Anticommuting sets for a multi-spin Ising model in a transverse field on a star with four arms

Each site has a spin ½ with Pauli matrices X, Y, Z, and a string is a product of these. Enclose the lowest eigenvalue E₀ of
  (a) H = 2Z₁Z₃Z₄ + 2Z₁Z₄Z₅ + 2Z₁Z₂Z₃ + 2Z₁Z₂Z₅ + 2Z₁Z₃Z₅ + 2Z₁Z₂Z₄ − 4X₁ − 3X₂ − 3X₃ − 3X₄ − 3X₅
  (b) H = −Z₁Z₃Z₄ − Z₁Z₄Z₅ − Z₁Z₂Z₃ − Z₁Z₂Z₅ − Z₁Z₃Z₅ − Z₁Z₂Z₄ − 5X₁ − 5X₂ − 5X₃ − 5X₄ − 5X₅

Bounds are rounded outwards (lower ones down, upper ones up). Percentages come from the rounded numbers as printed.

(a) Giving each term its own lowest eigenvalue, E₀ ≥ −28. These terms anticommute:
  Z₁Z₃Z₄ with X₁, X₃, X₄
  Z₁Z₄Z₅ with X₁, X₄, X₅
  Z₁Z₂Z₃ with X₁, X₂, X₃
  Z₁Z₂Z₅ with X₁, X₂, X₅
  Z₁Z₃Z₅ with X₁, X₃, X₅
  Z₁Z₂Z₄ with X₁, X₂, X₄
A sum Σ aP of mutually anticommuting strings squares to Σ a², so it is at least −√(Σ a²). Splitting the terms into such groups,
  −4X₁ + 2Z₁Z₂Z₃ ≥ −√(16 + 4) = −2√5
  −3X₂ + 2Z₁Z₂Z₄ ≥ −√(9 + 4) = −√13
  −3X₃ + 2Z₁Z₃Z₄ ≥ −√(9 + 4) = −√13
  −3X₄ + 2Z₁Z₄Z₅ ≥ −√(9 + 4) = −√13
  −3X₅ + 2Z₁Z₂Z₅ ≥ −√(9 + 4) = −√13
  2Z₁Z₃Z₅ ≥ −2
and E₀ ≥ −2 − 2√5 − 4√13 ≥ −20.8944.

Putting a = ⟨P⟩ gives Σ⟨P⟩² ≤ 1 on any such set. These inequalities can be added with weights, even where the sets overlap. The weighted sets
  5 × {Z₁Z₂Z₃, X₁}
  2 × {Z₁Z₂Z₃, X₂}
  6 × {Z₁Z₂Z₄, X₂}
  1 × {Z₁Z₂Z₄, X₄}
  7 × {Z₁Z₃Z₄, X₃}
  5 × {Z₁Z₂Z₅, X₁}
  2 × {Z₁Z₂Z₅, X₅}
  1 × {Z₁Z₃Z₅, X₃}
  6 × {Z₁Z₃Z₅, X₅}
  7 × {Z₁Z₄Z₅, X₄}
add up to 7⟨Z₁Z₃Z₄⟩² + 7⟨Z₁Z₄Z₅⟩² + 7⟨Z₁Z₂Z₃⟩² + 7⟨Z₁Z₂Z₅⟩² + 7⟨Z₁Z₃Z₅⟩² + 7⟨Z₁Z₂Z₄⟩² + 10⟨X₁⟩² + 8⟨X₂⟩² + 8⟨X₃⟩² + 8⟨X₄⟩² + 8⟨X₅⟩² ≤ 42. By Cauchy–Schwarz, with each squared coupling divided by its coefficient in that sum,
  ⟨H⟩² ≤ 42·(4/7 + 4/7 + 4/7 + 4/7 + 4/7 + 4/7 + 16/10 + 9/8 + 9/8 + 9/8 + 9/8) = 2001/5,
so E₀ ≥ −20.0050.

For an upper bound, start from the state with X₁ = X₂ = X₃ = X₄ = X₅ = 1. With c = cos θ and s = sin θ, U = exp(iθG/2) has U†PU = cP + i·sPG if P anticommutes with G. Apply U in turn for
  G = Y₁Z₃Z₄, c₁ = 40/41, s₁ = −9/41
  G = Z₁Z₄Y₅, c₂ = 40/41, s₂ = −9/41
  G = Z₁Y₂Z₅, c₃ = 40/41, s₃ = −9/41
  G = Z₁Z₂Y₃, c₄ = 40/41, s₄ = −9/41
Only products of the fixed strings have nonzero means in the starting state, so ⟨Z₁Z₃Z₄⟩ = s₁c₄ + c₁s₂s₃s₄ = −634320/2825761, ⟨Z₁Z₄Z₅⟩ = s₂ = −9/41, ⟨Z₁Z₂Z₃⟩ = s₁s₂s₃c₄ + c₁s₄ = −634320/2825761, ⟨Z₁Z₂Z₅⟩ = s₃ = −9/41, ⟨Z₁Z₃Z₅⟩ = ⟨Z₁Z₂Z₄⟩ = 0, ⟨X₁⟩ = c₁c₂c₃c₄ = 2560000/2825761, ⟨X₂⟩ = c₃c₄ = 1600/1681, ⟨X₃⟩ = c₁c₄ − s₁s₂s₃s₄ = 2683039/2825761, ⟨X₄⟩ = c₁c₂ = 1600/1681, ⟨X₅⟩ = c₂c₃ = 1600/1681. This gives ⟨H⟩ = 2·(−634320/2825761) + 2·(−9/41) + 2·(−634320/2825761) + 2·(−9/41) − 4·(2560000/2825761) − 3·(1600/1681) − 3·(2683039/2825761) − 3·(1600/1681) − 3·(1600/1681) ≤ −16.8145.

Hence −20.0050 ≤ E₀ ≤ −16.8145, a gap of 19% of the trial energy's depth below the spectrum's mean (at 0). Numerically (uncertified) E₀ ≈ −17.6458, so the lower bound has 74% of the slack. In the numerical ground state the sets have Σ⟨P⟩² ≈ 0.75, 0.84, 0.84, 0.84, 0.84, 0.75, 0.84, 0.84, 0.84, 0.84. Equality in the bound would need, among other things, ⟨Z₁Z₃Z₄⟩ ≈ −0.60, ⟨Z₁Z₄Z₅⟩ ≈ −0.60 and ⟨Z₁Z₂Z₃⟩ ≈ −0.60, where that state has −0.37, −0.37 and −0.37.

(b) Term by term, E₀ ≥ −31. Grouping the terms,
  −5X₁ − Z₁Z₂Z₃ ≥ −√(25 + 1) = −√26
  −5X₂ − Z₁Z₂Z₄ ≥ −√(25 + 1) = −√26
  −5X₃ − Z₁Z₃Z₄ ≥ −√(25 + 1) = −√26
  −5X₄ − Z₁Z₄Z₅ ≥ −√(25 + 1) = −√26
  −5X₅ − Z₁Z₂Z₅ ≥ −√(25 + 1) = −√26
  −Z₁Z₃Z₅ ≥ −1
and E₀ ≥ −1 − 5√26 ≥ −26.4951.

The weighted sets
  3 × {Z₁Z₂Z₃, X₁}
  2 × {Z₁Z₂Z₃, X₂}
  4 × {Z₁Z₂Z₄, X₂}
  1 × {Z₁Z₂Z₄, X₄}
  5 × {Z₁Z₃Z₄, X₃}
  3 × {Z₁Z₂Z₅, X₁}
  2 × {Z₁Z₂Z₅, X₅}
  1 × {Z₁Z₃Z₅, X₃}
  4 × {Z₁Z₃Z₅, X₅}
  5 × {Z₁Z₄Z₅, X₄}
add up to 5⟨Z₁Z₃Z₄⟩² + 5⟨Z₁Z₄Z₅⟩² + 5⟨Z₁Z₂Z₃⟩² + 5⟨Z₁Z₂Z₅⟩² + 5⟨Z₁Z₃Z₅⟩² + 5⟨Z₁Z₂Z₄⟩² + 6⟨X₁⟩² + 6⟨X₂⟩² + 6⟨X₃⟩² + 6⟨X₄⟩² + 6⟨X₅⟩² ≤ 30. By Cauchy–Schwarz,
  ⟨H⟩² ≤ 30·(1/5 + 1/5 + 1/5 + 1/5 + 1/5 + 1/5 + 25/6 + 25/6 + 25/6 + 25/6 + 25/6) = 661,
so E₀ ≥ −√661 ≥ −25.7100.

For an upper bound, take the state with X₁ = X₂ = X₃ = X₄ = X₅ = 1. Only products of the fixed strings have nonzero means, so ⟨Z₁Z₃Z₄⟩ = ⟨Z₁Z₄Z₅⟩ = ⟨Z₁Z₂Z₃⟩ = ⟨Z₁Z₂Z₅⟩ = ⟨Z₁Z₃Z₅⟩ = ⟨Z₁Z₂Z₄⟩ = 0. This gives ⟨H⟩ = −5 − 5 − 5 − 5 − 5 = −25.

Hence −25.7100 ≤ E₀ ≤ −25, a gap of 2.8% of the trial energy's depth below the spectrum's mean (at 0). Numerically E₀ ≈ −25.2052, so the lower bound has 71% of the slack. In the ground state the sets have Σ⟨P⟩² ≈ 0.98, 0.99, 0.99, 0.99, 0.99, 0.98, 0.99, 0.99, 0.99, 0.99. Equality in the bound would need, among other things, ⟨Z₁Z₃Z₄⟩ ≈ 0.23, ⟨Z₁Z₄Z₅⟩ ≈ 0.23 and ⟨Z₁Z₂Z₃⟩ ≈ 0.23, where that state has 0.07, 0.07 and 0.07.